Casimir bounds for a Heisenberg magnet on a graph of five sites and five bonds

Site i has spin sᵢ and spin vector Sᵢ (ħ = 1). Enclose the lowest eigenvalue E₀ of
  (a) H = S₁·S₂ + 3S₁·S₃ + 3S₂·S₃ + 2S₃·S₄ + 2S₄·S₅, with all spins 1/2
  (b) H = S₁·S₂ + S₁·S₃ + S₂·S₃ + S₃·S₄ + S₄·S₅, with spin 1/2 on sites 1, 2, 4 and 5; 1 on site 3
  (c) H = S₁·S₂ − S₁·S₃ − S₂·S₃ + 2S₃·S₄ + 2S₄·S₅, with all spins 1/2

Bounds are rounded outwards (lower ones down, upper ones up). Percentages come from the rounded numbers as printed.

(a) Giving each term its own lowest eigenvalue, E₀ ≥ −33/4. Larger blocks can do better, and the addition of angular momenta solves some of them.

If the spins of two groups of sites add up to p ≥ q, the scalar product of their spin vectors is at least −q(p + 1). Allowing stars (a site with some of its neighbours), write H as the sum of the left sides in
  2S₄·S₅ ≥ −2·(1/2)·(3/2) = −3/2
  (1/2)S₁·(S₂ + S₃) ≥ −(1/2)·(1/2)·2 = −1/2
  (1/2)S₂·(S₁ + S₃) ≥ −1/2
  (1/2)S₃·(S₁ + S₂) ≥ −1/2
  2S₃·(S₁ + S₂ + S₄) ≥ −2·(1/2)·(5/2) = −5/2
The shared terms add up: 1/2 + 1/2 = 1 for S₁·S₂; 1/2 + 1/2 + 2 = 3 for S₁·S₃, S₂·S₃. So E₀ ≥ −11/2 = −5.5.

Over all pairs of a group with total spin S, Σ Sᵢ·Sⱼ = [S(S+1) − Σ sᵢ(sᵢ+1)]/2. Allowing fully connected groups, write H as the sum of the left sides in
  2S₄·S₅ ≥ −3/2
  2S₃·(S₁ + S₂ + S₄) ≥ −5/2
  S₁·S₂ + S₁·S₃ + S₂·S₃ ≥ (3/4 − 3·(3/4))/2 = −3/4
Here 2 + 1 = 3 for S₁·S₃, S₂·S₃. So E₀ ≥ −19/4 = −4.75.

For an upper bound, take 3a + 3b − c, where a = (1,3)(4,5), b = (2,3)(4,5), c = (1,5)(3,4) are products of singlets (↑↓ − ↓↑)/√2, with the free spin up. Between two of them, Sᵢ·Sⱼ is −3/4 or 3/4 times the overlap if their bonds link i to j in an odd or even number of steps, and otherwise 0. So
  ⟨a|H|a⟩ = (3/4)(−3 − 2) = −15/4
  ⟨a|b⟩ = 1/2, ⟨a|H|b⟩ = (3/8)(1 − 3 − 3 − 2) = −21/8
  ⟨a|c⟩ = −1/2, ⟨a|H|c⟩ = (−3/8)(−3 − 2 − 2) = 21/8
  ⟨b|H|b⟩ = (3/4)(−3 − 2) = −15/4
  ⟨b|c⟩ = −1/4, ⟨b|H|c⟩ = (−3/16)(1 − 3 − 3 − 2 − 2) = 27/16
  ⟨c|H|c⟩ = (3/4)(−2) = −3/2
and ⟨H⟩ = [9·(−15/4) + 18·(−21/8) − 6·(21/8) + 9·(−15/4) − 6·(27/16) − 3/2]/[9 + 18·(1/2) − 6·(−1/2) + 9 − 6·(−1/4) + 1] = −1137/260 ≤ −4.3730.

Hence −4.75 ≤ E₀ ≤ −4.3730, a gap of 8.6% of the trial energy's depth below the spectrum's mean (at 0). Numerically (uncertified) E₀ ≈ −4.4154, so the lower bound has 89% of the slack.

(b) Term by term, E₀ ≥ −9/2.

Allowing stars, write H as the sum of the left sides in
  (1/2)S₄·S₅ ≥ −(1/2)·(1/2)·(3/2) = −3/8
  (1/2)S₁·(S₂ + S₃) ≥ −(1/2)·(1/2)·(5/2) = −5/8
  (1/2)S₂·(S₁ + S₃) ≥ −5/8
  (1/2)S₃·(S₁ + S₂ + S₄) ≥ −(1/2)·1·(5/2) = −5/4
  (1/2)S₄·(S₃ + S₅) ≥ −5/8
Here 1/2 + 1/2 = 1 for S₄·S₅, S₁·S₂, S₁·S₃, S₂·S₃, S₃·S₄. So E₀ ≥ −7/2 = −3.5.

Allowing fully connected groups, write H as the sum of the left sides in
  S₄·(S₃ + S₅) ≥ −(1/2)·(5/2) = −5/4
  S₁·S₂ + S₁·S₃ + S₂·S₃ ≥ (0 − 2·(3/4) − 2)/2 = −7/4
So E₀ ≥ −3.

For an upper bound, take the state with
  S₁ + S₂ + S₄ (spin 3/2) and S₃ + S₅ (spin 3/2) coupled to spin 0, with scalar product −15/4
In a group of sites at its largest spin p, Sᵢ acts as sᵢ/p times the group's spin, and an inner bond gives sᵢsⱼ. This gives ⟨H⟩ = 1/4 − 5/6 − 5/6 − 5/6 − 5/12 = −8/3 ≤ −2.6666.

Hence −3 ≤ E₀ ≤ −2.6666, a gap of 13% of the trial energy's depth below the spectrum's mean (at 0). Numerically E₀ ≈ −2.7808, so the lower bound has 66% of the slack.

(c) Term by term, E₀ ≥ −17/4.

Allowing stars, write H as the sum of the left sides in
  −S₁·S₃ ≥ −1/4
  −S₂·S₃ ≥ −1/4
  S₁·S₂ ≥ −(1/2)·(3/2) = −3/4
  2S₄·(S₃ + S₅) ≥ −2·(1/2)·2 = −2
So E₀ ≥ −13/4 = −3.25. Allowing fully connected groups gains nothing.

For an upper bound, take the state with
  S₄ and S₃ + S₅ (spin 1) coupled to spin 1/2 up, with scalar product −1 and ⟨S₃ᶻ⟩ = ⟨S₅ᶻ⟩ = 1/3, ⟨S₄ᶻ⟩ = −1/6
  the singlet S₁·S₂ = −3/4
The moments follow from a rule: if spins p and q are coupled to total spin S with Sᶻ = S, the first has the mean z component [S(S+1) + p(p+1) − q(q+1)]/(2S + 2). A bond between separate factors of the state gives ⟨Sᵢᶻ⟩⟨Sⱼᶻ⟩. This gives ⟨H⟩ = −3/4 + 2·(−1/2) + 2·(−1/2) = −11/4 = −2.75.

Hence −3.25 ≤ E₀ ≤ −2.75, a gap of 18% of the trial energy's depth below the spectrum's mean (at 0). Numerically E₀ ≈ −2.7500, so the lower bound has all of the slack.